Whole electrons as constraints: GeO⁻ as its bond stretches, (9e, 7o)

The bond length is set to r = 1.69, 2.9, 3.4 and 4.2 Å. At each point H is the Coulomb Hamiltonian of 9 electrons in the 7 active orbitals of a ²B₁ CASSCF/def2-SVP solution, with 16 inner orbitals (9 a₁, 1 a₂, 3 b₁, 3 b₂) kept full. This finite model is defined by its integrals in double precision, and its lower bounds say nothing about the continuum.

The active orbitals are rotated to diagonalize their Löwdin population on one side of the bond, A (Ge), assigned to A if that exceeds ½, and made natural within each side. At 4.2 Å, A has orbitals 1, 2, 3 and 4 of these (C2v labels):
1 (a₁): Ge 4sσ
2 (b₁): Ge 4pπ
3 (b₂): Ge 4pπ
4 (a₁): Ge 4pσ
5 (b₁): O 2pπ
6 (a₁): O 2pσ
7 (b₂): O 2pπ

E(r) is H's lowest doublet eigenvalue, in millihartree (mEh) from −2149.944 hartree, and the stretching energy is E(4.2 Å) − E(1.69 Å). Do the density-matrix lower bounds share out fractions of an electron, and what does it buy to forbid that?

Energy bounds are rounded outwards (lower ones down, upper ones up). The gaps and percentages that follow come from the printed numbers.

⟨H⟩ is linear in the one- and two-electron density matrices (the moments), so its minimum under conditions that every state obeys is a lower bound, here certified in interval arithmetic. The minimizing moments are called the optimum. With annihilators a, occupations n = a†a and their total N, ⟨B†B⟩ ≥ 0 for any linear combination B of monomials aa (D), a†a† (Q) or a†a (G). For aaa (T1) or a†aa (T2), the three-electron terms cancel in ⟨B†B + BB†⟩ ≥ 0. With S_z = S = 1/2, the sum rules are ⟨X(N↑ − 5)⟩ = ⟨X(N↓ − 4)⟩ = ⟨XS₊⟩ = 0 for X = 1 or a†a.

A count K, meaning a sum of occupations with integer coefficients, has integer eigenvalues, so ⟨(K − j)(K − j − 1)⟩ ≥ 0 for every whole j. This cut is linear in the moments. It says that if ⟨K⟩ has the fractional part f, then K's variance is at least f(1 − f), where G only asks for 0.

Full CI gives a numerically exact trial state Ψ, and a stretching energy of 151.569 mEh. Each lower bound below is followed by its gap to the trial energy, as a share of that. N_A counts the active electrons on A, and is listed by its mean and variance (rounded and uncertified). A ! marks a variance that no state could have.
r | E ≤ | N_A in Ψ | E ≥ by DQG | its N_A | E ≥ by DQG+T1+T2 | its N_A
1.69 Å | −0.458 | 4.455, 0.558 | −5.93 (3.6%) | 4.463, 0.536 | −0.935 (0.31%) | 4.456, 0.554
2.9 Å | 126.23 | 4.704, 0.228 | 108.54 (12%) | 4.648, 0.149 ! | 121.11 (3.4%) | 4.674, 0.179 !
3.4 Å | 143.34 | 4.888, 0.106 | 125.44 (12%) | 4.740, 0.065 ! | 133.57 (6.4%) | 4.760, 0.062 !
4.2 Å | 151.111 | 4.984, 0.016 | 132.79 (12%) | 4.771, 0.011 ! | 138.74 (8.2%) | 4.778, 0.011 !
So at 4.2 Å, DQG and DQG+T1+T2 share the charge between the sides as no state or mixture of states could.

At 4.2 Å, Ψ has the leading weights |2111211⟩ 0.983, |2110221⟩ 0.016, |2112201⟩ 0.00044, |2101212⟩ 0.00034 (digits are occupations), and the mean occupations 2.00, 1.00, 1.00, 0.98, 2.00, 1.02, 1.00. The DQG optimum has 1.99, 0.97, 0.96, 0.84, 2.00, 1.12, 1.10. A search over coefficients 0 and ±1 now adds, at first one at a time, cuts that are violated by over 0.001 (n with no arrow counts both spins). Each line describes the optimum under the cuts above it, only the first few are shown, and a sum marked ≈ was taken before rounding. From DQG, each line's cut is the best of up to six tried, except an opening one for N_A.

From DQG, where E ≥ 132.79:
K = N_A = n₁ + n₂ + n₃ + n₄ has the mean 1.993 + 0.971 + 0.963 + 0.844 ≈ 4.771 and, from its terms' variances and covariances, the variance 0.013 + 0.029 + 0.035 + 0.133 + 2(−0.004 − 0.003 − 0.005 + 0.028 − 0.054 − 0.061) ≈ 0.011, below 0.771×0.229 = 0.177 (in Ψ, 4.984 and 0.016). Imposing ⟨(K − 4)(K − 5)⟩ ≥ 0 gives E ≥ 150.087, with 94% of the gap closed.
K = n₁ + n₄ + n₆ − n₂ − n₃↓ − n₇ has the mean 1.7856 and the variance 0.1622, below 0.7856×0.2144 = 0.1684 (in Ψ, 1.7833 and 0.1698). Imposing ⟨(K − 1)(K − 2)⟩ ≥ 0 gains next to nothing.

From DQG+T1+T2, where E ≥ 138.74:
K = N_A = n₁ + n₂ + n₃ + n₄ has the mean 4.778 and the variance 0.011, below 0.778×0.222 = 0.173 (in Ψ, 4.984 and 0.016). Imposing ⟨(K − 4)(K − 5)⟩ ≥ 0 gives E ≥ 150.857, with 98% of the gap closed.

At 2.9 Å, the orbitals are 1 [Ge 4sσ, a₁], 2 [Ge 4pπ, b₁], 3 [Ge 4pπ, b₂], 4 [Ge 4pσ, a₁], 5 [O 2pπ, b₁], 6 [O 2pσ, a₁] and 7 [O 2pπ, b₂], with the first 4 on A. Ψ has the leading weights |2111211⟩ 0.670, |2110221⟩ 0.280, |2101212⟩ 0.017, |2210121⟩ 0.0067, and the mean occupations 1.99, 1.01, 0.98, 0.72, 1.99, 1.29, 1.02. The DQG optimum has 1.99, 1.01, 0.98, 0.68, 1.83, 1.34, 1.18.

From DQG, where E ≥ 108.54:
K = N_A = n₁ + n₂ + n₃ + n₄ has the mean 1.988 + 1.007 + 0.977 + 0.677 ≈ 4.648 and, from its terms' variances and covariances, the variance 0.024 + 0.034 + 0.063 + 0.242 + 2(−0.006 − 0.007 − 0.012 + 0.003 − 0.030 − 0.055) ≈ 0.149, below 0.648×0.352 = 0.228 (in Ψ, 4.704 and 0.228). Imposing ⟨(K − 4)(K − 5)⟩ ≥ 0 gives E ≥ 114.09, with 31% of the gap closed.
K = n₃ + n₇ has the mean 2.155 and the variance 0.094, below 0.155×0.845 = 0.131 (in Ψ, 2.001 and 0.003). Imposing ⟨(K − 2)(K − 3)⟩ ≥ 0 gives E ≥ 114.29, with 33% of the gap closed so far.
K = n₂ + n₅ has the mean 2.842 and the variance 0.116, below 0.842×0.158 = 0.133 (in Ψ, 2.999 and 0.001). Imposing ⟨(K − 2)(K − 3)⟩ ≥ 0 gives E ≥ 114.33, with 33% of the gap closed so far.
K = n₁↑ + n₄ + n₆ has the mean 3.014 and the variance 0.003, below 0.014×0.986 = 0.014 (in Ψ, 3.003 and 0.004). Imposing ⟨(K − 3)(K − 4)⟩ ≥ 0 gives E ≥ 114.42, with 33% of the gap closed so far.

From DQG+T1+T2, where E ≥ 121.11:
K = N_A = n₁ + n₂ + n₃ + n₄ has the mean 4.674 and the variance 0.179, below 0.674×0.326 = 0.220 (in Ψ, 4.704 and 0.228). Imposing ⟨(K − 4)(K − 5)⟩ ≥ 0 gives E ≥ 122.27, with 23% of the gap closed.
K = n₃ + n₇ has the mean 2.0861 and the variance 0.0752, below 0.0861×0.9139 = 0.0787 (in Ψ, 2.0009 and 0.0027). Imposing ⟨(K − 2)(K − 3)⟩ ≥ 0 gains next to nothing.

The lower bounds after up to 22 such cuts each (at most 12 a round), with the share of each gap that the cut for N_A alone closes, and that all of them close (– if the search found none violated by over 0.001 at the start, or there was no gap):
r | DQG and cuts | N_A alone | all cuts | DQG+T1+T2 and cuts | N_A alone | all cuts
1.69 Å | −5.92 (3.6%) | – | 0.2% | −0.935 (0.31%) | – | –
2.9 Å | 114.46 (7.8%) | 31% (E ≥ 114.09) | 33% | 122.28 (2.6%) | 23% (E ≥ 122.27) | 23%
3.4 Å | 137.10 (4.1%) | 65% (E ≥ 137.02) | 65% | 141.27 (1.4%) | 79% (E ≥ 141.27) | 79%
4.2 Å | 150.088 (0.67%) | 94% (E ≥ 150.087) | 94% | 150.857 (0.17%) | 98% (E ≥ 150.857) | 98%

At 4.2 Å, DQG with cuts (13 s, the whole search included) is tighter than DQG+T1+T2 without (5.6 s). In this orbital space the stretching energy is at least 132.79 − (−0.458) = 133.248 mEh by DQG, and at least 150.857 − (−0.458) = 151.315 by DQG+T1+T2 and cuts.